Zero-point energy of ¹⁴N³⁵Cl⁻ from local energies

The ⁴Σ⁻ state of ¹⁴N³⁵Cl⁻, not rotating and with electron spin ignored, is modelled in cm⁻¹ on the whole line by

H = −4.316 d²/dx² + V, V = 1372y² + 100y³ + 30y⁴, y = 1 − e⁻ˣ < 1.

Here x = 1.6(r − 2.761) for a bond length r in Å, and the reduced mass 9.999 u gives the kinetic coefficient K = 4.316. V was fitted to B3LYP/def2-TZVPPD energies from 2.44 to 3.42 Å (rms error 0.9 cm⁻¹ about its unrounded minimum) and made to keep a single well outside that range; the rounded numbers define H.

Enclose the lowest eigenvalue E₀, and test the spectroscopic formulas for ¹⁴N³⁵Cl⁻ against it. All claims are about this model, not about experiment.

Bounds, including any figure marked "at least", are rounded outwards (lower ones down, upper ones up). Slacks and percentages come from the printed numbers.

Expanding, V = 1372(x² − 0.9271x³ + 0.4959x⁴ + …). Perturbation theory then gives levels Y₀₀ + ωₑ(v + ½) − ωₑxₑ(v + ½)², with ωₑ = 2√(4.316·1372) = 153.903242, ωₑxₑ = 3.745565 and Dunham's constant Y₀₀ = −0.008948.

A Morse curve D(y − η)² has levels (2v + 1)√(KD)(1 − η) − K(v + ½)². With D = 1293 and η = −0.0028, V minus that curve is about −0.01014 − 7.241y + 79y² + 100y³ + 30y⁴, which is at least −0.17 (lowest at y = 0.042). So

E₀ ≥ √(4.316·1293)·1.0028 − 4.316/4 − 0.17 ≥ 73.66.

For A = d/dx + W(y), H = K A†A + U with U = V − KW² + K(1 − y)dW/dy, so E₀ ≥ min U. A linear W repeats the Morse comparison. A term wy² in W would cancel the 100y³ at w ≈ 0.650, and keeps U bounded below for |w| < √(30/4.316) = 2.64. Take

W = −0.46358 + 17.82y + 0.648y²,
U ≈ 75.9836 − 0.00867y − 1.557y² + 0.3232y³ + 28.19y⁴.

U has minima 75.9620 at y = −0.169 and 75.9621 at y = 0.163, so E₀ ≥ 75.962. That removes 98% of the Morse bound's slack. It is still 0.044 under the best upper bound below, 76.0056659. In an uncertified grid solution the discarded K⟨A†A⟩ accounts for 8.1×10⁻⁵ cm⁻¹, and the rest is the mean of U above the bound.

From above, take φ = exp(−17.35x − 17.8e⁻ˣ). Integrating by parts, 35.6⟨yⁿ⁺¹⟩ = (0.9 − n)⟨yⁿ⟩ + n⟨yⁿ⁻¹⟩, so ⟨y⟩ = 0.02528, ⟨y²⟩ = 0.02801887, ⟨y³⟩ = 0.0005545 and ⟨y⁴⟩ = 0.002328. The kinetic energy is 4.316·17.35/2, and

E₀ ≤ ⟨H⟩ ≈ 37.44130 + 38.44189 + 0.05545 + 0.06985, at most 76.0086.

The local energy Hφ/φ ≈ 75.951 − 7.682y + 4.519y² + 100y³ + 30y⁴ has variance σ² = 1.1796. Also V ≥ 1300(y + 0.008)² − 1.4, which puts E₁ above 215.4. Temple's inequality, E₀ ≥ ⟨H⟩ − σ²/(E₁ − ⟨H⟩), then lowers ⟨H⟩ by 1.1796/(215.4 − 76.0086) ≈ 0.00846, to E₀ ≥ 76.0000.

Now multiply φ by a polynomial F(y). Any positive ψ gives Barta's bound E₀ ≥ min Hψ/ψ, which is the factorization with W = −ψ′/ψ; a linear program chooses F for it. Temple's bound uses the F of lowest energy (Ritz's). Each slack is the distance below 76.0056659, relative to the anharmonic shift |E₀ − ωₑ/2| = 0.946.

degree ≤ | Barta | slack | Temple | slack | Ritz (upper) | time
0 | −267.85 | 36300% | 76.0000 | 0.60% | 76.0086 | 200 ms
2 | 74.80 | 127% | 75.9998 | 0.62% | 76.0085 | 300 ms
4 | 75.81 | 21% | 76.00551 | 0.016% | 76.005700 | 400 ms
6 | 75.992 | 1.4% | 76.0056640 | 0.00020% | 76.0056662 | 600 ms
8 | 76.00493 | 0.078% | 76.0056658 | 1.1×10⁻⁵% | 76.0056659 | 1.2 s

Barta's certificate for degree ≤ 6 is F = 1 + 0.01417y − 0.0043y² − 0.2178y³ − 0.2138y⁴ − 0.141y⁵. Its local energy dips to 75.9932 at y = −0.369, 75.9930 at y = −0.040 and 75.9927 at y = 0.232, while φ has an rms width of 0.17 in y. Sturm's theorem shows that neither F nor (H − 75.992)(Fφ)/φ has a root with y ≤ 1.

Barta's bound passes Temple's for φ alone at degree 8. For ¹⁴N³⁵Cl⁻ the best enclosure is 76.0056658 ≤ E₀ ≤ 76.0056659 cm⁻¹. Hence ωₑ/2 = 76.952 is too high by at least 0.94, ωₑ/2 − ωₑxₑ/4 = 76.01523 is too high by at least 0.0095 and ωₑ/2 − ωₑxₑ/4 + Y₀₀ = 76.006282 is too high by at least 0.00061.

Gaps and ratios use the printed bounds unless stated. Intermediate decimals and uncertified values are each rounded from full precision. The final lower bound is the table's at degree 8, and the worked certificates are lower rungs.